The vorticity at which a superconducting disc nucleates in a non-uniform field

The linearized Ginzburg–Landau operator H = (−i∇ − A)² acts on the continuum disc r < 1, with ∂ψ/∂r = −½ψ at r = 1. The field is B = 4 − 4r², so A_φ = 2r − r³. Which angular factor e^(imφ) has the lowest level E, and what is E?

Bounds are rounded outwards (lower ones down, upper ones up). Gaps come from the printed numbers.

The enclosed flux is Φ = 2r² − r⁴ quanta, and sector m has the potential (m − Φ)²/r². Since 0 ≤ Φ ≤ 1, any m < 0 or m > 1 has a higher potential everywhere than the nearer of those two, and can't be lowest. Put x = r² and write the radial function as r^|m| f(x). For f > 0 obeying the boundary conditions, a sector's lowest level lies within the range of Hf/f (Barta). When its numerator and denominator are expanded in x^j(1 − x)^(n − j), with n the larger degree, Hf/f is a weighted mean of the ratios of their coefficients. Numerical solutions suggest separating the sectors at 2.4.

m = 0: Hf = −4x f″ − 4f′ + (4x − 4x² + x³)f, with f′(1) = −(1/4)f(1).
  f = 5 − x, f′ = −1,
  Hf/f = (4 + 20x − 24x² + 9x³ − x⁴)/(5 − x).
The ratios are 4/5 ≈ 0.80, 36/19 ≈ 1.89, 60/27 ≈ 2.22, 37/17 ≈ 2.18, 8/4 ≈ 2.00, all below 2.4.

m = 1: Hf = −4x f″ − 8f′ − (4 − 6x + 4x² − x³)f, with f′(1) = −(3/4)f(1).
  f = 9 − 8x + 4x² − x³, f′ = −8 + 8x − 3x²,
  Hf/f = (28 − 10x − 52x² + 69x³ − 30x⁴ + 8x⁵ − x⁶)/(9 − 8x + 4x² − x³).
The ratios are 28/9 ≈ 3.111, 158/46 ≈ 3.435, 318/99 ≈ 3.212, 321/115 ≈ 2.791, 185/76 ≈ 2.434, 65/27 ≈ 2.407, 12/4 ≈ 3.000, all above 2.4.

So the ground state has m = 0. Polynomials fitted to flatten Hf/f about the numerical energies, checked exactly, for it and for m = 1, which lies about 1.12 higher:
degree | E ≥ | E ≤ | m = 1 level ≥ | ≤ | E's gap/splitting | seconds
3 | 1.68 | 1.82 | 2.70 | 3.03 | 0.13 | 0.02
4 | 1.750 | 1.765 | 2.854 | 2.897 | 0.013 | 0.02
6 | 1.75803 | 1.75826 | 2.87559 | 2.87607 | 2.1e-4 | 0.02
8 | 1.7581458 | 1.7581472 | 2.8758286 | 2.8758322 | 1.3e-6 | 0.03

The candidate sectors' lowest levels are about 1.758 (m = 0) and 2.876 (m = 1).

The lowest sector as B is scaled:
factor | m | lower | upper
0.3 | 0 | 0.9642 | 0.9643
0.55 | 0 | 1.1507 | 1.1508
0.85 | 0 | 1.5173 | 1.5174
1 | 0 | 1.7581 | 1.7582
1.1 | 0 | 1.9395 | 1.9396